Quantum bond vibrations in a C₁₈H₁₆ skeleton with two seven-membered rings

In a Su–Schrieffer–Heeger model without Coulomb terms, 18 π electrons in all, each of spin ½, move on 18 carbon atoms, bonded along 1–2–3–4–5–6–7–8–9–10–11–12–13–14–3, 4–10, 5–15–16–17–18. The one-electron matrix h has −t on each of the 19 bonds, and each t is the coordinate of its own untruncated oscillator, with the potential (t − 1)²/κ and the quantum ω. In units of an unstrained bond's hopping, κ = 0.6 and ω = 0.1. Enclose the ground energy E, counted from the free oscillators' zero-point energy.

Bounds are rounded outwards (lower ones down, upper ones up), and both terms of a bond's energy are rounded so as to lower it. The tables' gaps come from the printed numbers.

At t = 1, det(x + h) = x(x + 1)(x¹⁶ − x¹⁵ − 18x¹⁴ + 18x¹³ + 129x¹² − 129x¹¹ − 472x¹⁰ + 468x⁹ + 938x⁸ − 902x⁷ − 999x⁶ + 883x⁵ + 542x⁴ − 380x³ − 150x² + 56x + 18). The occupied Hückel levels are −2.395, −1.880, −1.748, −1.556, −1.321, −1.270, −0.799, −0.600, 0, which before rounding give −23.140. A Lewis structure that doubles 1–2, 3–14, 4–5, 6–7, 8–9, 10–11, 12–13, 15–16, 17–18, at t = 1.6, gives E ≤ −9·2.6 = −23.4.

At any geometry the electrons' energy is at least −tr|X|, with X = h − μ, and tr|X| ≤ tr(A + XA⁻¹X)/2 for every matrix A > 0. That is quadratic in the t's, so H lies above a set of softened harmonic oscillators. For μ = 0 and a diagonal A, each atom adds −A/2. A bond gains −ct², with c the mean of 1/A on its two atoms, and its ground energy is −c/(1 − κc) + (ω/2)(√(1 − κc) − 1).
A = 2.1, as in McClelland's bound, gives E ≥ −18·1.05 − 19(0.6667 + 0.0078) = −31.7155. Better, take A = 1.5 on the two atoms with one bond, 2 on the twelve atoms with two bonds and 2.4 on the four atoms with three bonds:
two bonds of type 1–2: c = 7/12, 1 − κc = 13/20, energy −0.8975 − 0.0097
eight bonds of type 2–2: c = 1/2, 1 − κc = 7/10, energy −0.7143 − 0.0082
six bonds of type 2–3: c = 11/24, 1 − κc = 29/40, energy −0.6322 − 0.0075
three bonds of type 3–3: c = 5/12, 1 − κc = 3/4, energy −0.5556 − 0.0067
So E ≥ −(2·1.5 + 12·2 + 4·2.4)/2 − 2·0.9072 − 8·0.7225 − 6·0.6397 − 3·0.5623 = −31.4195.

From above, relaxing the bonds to t = 1 + κp, with p the bond order, moves the levels to −3.18, −2.57, −2.39, −2.15, −1.80, −1.76, −1.20, −0.94, −0.002, at an elastic cost of 4.447. From the unrounded levels, that determinant gives E ≤ −27.554, and mixing in states with one phonon and one electron–hole pair gives E ≤ −27.620 (50 ms). The unrounded levels' HOMO–LUMO gap goes from 0.291 to 0.427. The tables give upper minus lower bound relative to the upper bound's gain over Hückel, here 4.480. The choice A = |X|, with μ at the Fermi level, makes the inequality exact at one geometry. At the relaxed one its diagonal is 1.40, 1.89, 2.00, 1.96, 2.02, 1.72, 1.75, 1.77, 1.71, 2.03, 1.70, 1.77, 1.74, 1.72, 1.78, 1.73, 1.92, 1.39. The first two rows are worked above, and the last bound is a separate certificate with a full matrix A.
A | E ≥ | gap
a number | −31.7155 | 91%
by number of bonds | −31.4195 | 85%
|X| with every t ≈ 1.36 | no bound: the oscillators are unstable | undefined
|X| at the relaxed geometry | no bound: the oscillators are unstable | undefined
optimized (40 ms) | −27.916 | 6.6%

The optimized A leaves frequencies of 0.41 to 0.86 times ω. Against the determinant it loses 0.362, 12% of that in the potential's minimum and 88% in zero-point energy, while the phonon admixture gains 0.066. Uncertified:
bonds | Hückel p | relaxed t | mean t in the lower bound
1–2 | 0.87 | 1.54 | 1.54
2–3 | 0.46 | 1.24 | 1.24
3–4 | 0.50 | 1.29 | 1.31
3–14 | 0.58 | 1.37 | 1.34
4–5 | 0.48 | 1.30 | 1.29
4–10 | 0.53 | 1.32 | 1.29
5–6 | 0.56 | 1.33 | 1.33
5–15 | 0.52 | 1.29 | 1.29
6–7 | 0.68 | 1.43 | 1.41
7–8 | 0.59 | 1.32 | 1.34
8–9 | 0.70 | 1.45 | 1.42
9–10 | 0.52 | 1.29 | 1.31
10–11 | 0.53 | 1.33 | 1.32
11–12 | 0.69 | 1.41 | 1.41
12–13 | 0.60 | 1.37 | 1.35
13–14 | 0.67 | 1.38 | 1.40
15–16 | 0.74 | 1.48 | 1.47
16–17 | 0.51 | 1.26 | 1.26
17–18 | 0.85 | 1.54 | 1.53

one change | range of relaxed t | E ≥, relaxed A | E ≥, optimized A | E ≤ | gap
ω = 0.03 | as above | unstable | −27.677 | −27.575 | 2.3%
ω = 0.3 | as above | unstable | −28.484 | −27.725 | 17%
ω = 0.5 | as above | unstable | −28.981 | −27.809 | 25%
ω = 1 | as above | unstable | −30.083 | −27.970 | 44%
κ = 0.1 | 1.04 to 1.09 | −23.944 | −23.942 | −23.886 | 7.5%
κ = 0.2 | 1.09 to 1.18 | −24.748 | −24.739 | −24.632 | 7.2%
κ = 0.3 | 1.13 to 1.27 | −25.553 | −25.535 | −25.378 | 7.0%
κ = 1.2 | 1.39 to 2.13 | unstable | −32.729 | −32.234 | 5.4%
κ = 1.5 | 1.44 to 2.43 | unstable | −35.190 | −34.638 | 4.8%